Proving the ground-state spin of a seven-site cluster with 10 bonds as a site energy varies

The seven sites have one orbital each, and the 10 bonds are 1–2–…–7, 1–6, 2–7, 3–7 and 5–7. The Hamiltonian is H = −t Σ hᵢⱼ + Σ εᵢnᵢ + U Σ nᵢ↑nᵢ↓, where hᵢⱼ = Σσ (c†ᵢσ cⱼσ + h.c.) hops along a bond. Here t = 1 and U = 8, so energies are in units of t. The site energy εᵢ is −2 on site 7, and 0 elsewhere.

Let H(λ) be this Hamiltonian with the energy of site 7 lowered by λ. E(S) is the finite model's lowest energy with six electrons and total spin S. Which spin is lowest at each point of 3 ≤ λ ≤ 6?

Lower bounds are rounded down, intervals where the spin is proved are rounded inwards, and those that contain a crossing outwards. Percentages come from the printed intervals.

Values on a grid prove nothing in between, but each E is a minimum of functions linear in λ, and so is concave. It therefore lies above the chord through any two lower bounds, between their points, and below the straight line ⟨H(λ)⟩ of any one trial state, whose slope is that state's occupation of the shifted sites, with a minus sign. The lower bounds below come from verified Cholesky factorizations (the numbers of multiplets are 490 for S = 0 and 588 for S = 1; 0.7 s in all), and the lines from the lowest state at each point, rounded upwards.

λ | E(0) ≥ | line above E(0) | E(1) ≥ | line above E(1) | other spins ≥
3 | −9.6902 | −6.2123 − 1.1592λ | −9.7271 | −6.2669 − 1.1533λ | −8.9259
4 | −10.8999 | −5.8445 − 1.2638λ | −10.9268 | −5.9269 − 1.2499λ | −10.1275
4.5 | −11.5468 | −5.5841 − 1.325λ | −11.5659 | −5.6823 − 1.3074λ | −10.7672
5 | −12.2258 | −5.2678 − 1.3915λ | −12.2352 | −5.382 − 1.3706λ | −11.4373
5.3 | −12.6495 | −5.0531 − 1.4332λ | −12.6523 | −5.1761 − 1.4105λ | −11.8552
5.5 | −12.9389 | −4.901 − 1.4614λ | −12.9371 | −5.0292 − 1.4377λ | −12.1408
5.7 | −13.2341 | −4.7428 − 1.4896λ | −13.2274 | −4.8756 − 1.4652λ | −12.4319
6 | −13.6873 | −4.4973 − 1.5316λ | −13.6732 | −4.6352 − 1.5063λ | −12.8793

The lines above E(1) from λ = 3 and 4 meet at λ ≈ 3.51967, at a height of −10.3261. The nearest rival chord, under E(0), is at −10.3188 there and clears both ends too, so S = 1 on that whole interval. Between λ = 5.3 and 5.5, the chord under E(0) minus the line −5.1761 − 1.4105λ above E(1) goes from 0.00225 to −0.00505, which gives S = 1 from 5.3 up to 5.36. Between λ = 5.5 and 5.3, the chord under E(1) minus the line −4.901 − 1.4614λ above E(0) goes from 0.0016 to −0.00588, which gives S = 0 from 5.5 down to 5.46. The points were chosen one at a time, each near the middle of a long stretch that was still open. Using every interval's chords and the lines from its two ends, they decide this much:

point added | proved | share of the range left open
3 and 6 | S = 1 on (3, 3.2); S = 0 on (5.94, 6) | 91%
4 | S = 1 on (3, 4.18); S = 0 on (5.92, 6) | 58%
5 | S = 1 on (3, 4.35) and (4.8, 5.1); S = 0 on (5.86, 6) | 40%
5.5 | S = 1 on (3, 4.35) and (4.8, 5.16); S = 0 on (5.48, 5.64) and (5.77, 6) | 30%
4.5 | S = 1 on (3, 5.16); S = 0 on (5.48, 5.64) and (5.77, 6) | 15%
5.3 | S = 1 on (3, 5.36); S = 0 on (5.46, 5.64) and (5.77, 6) | 7.7%
5.7 | S = 1 on (3, 5.36); S = 0 on (5.46, 6) | 3.3%

The triplet and the singlet cross somewhere in 5.36 ≤ λ ≤ 5.46. At λ = 5.5 their lines' slopes are −1.4377 and −1.4614, so raising λ favours the singlet.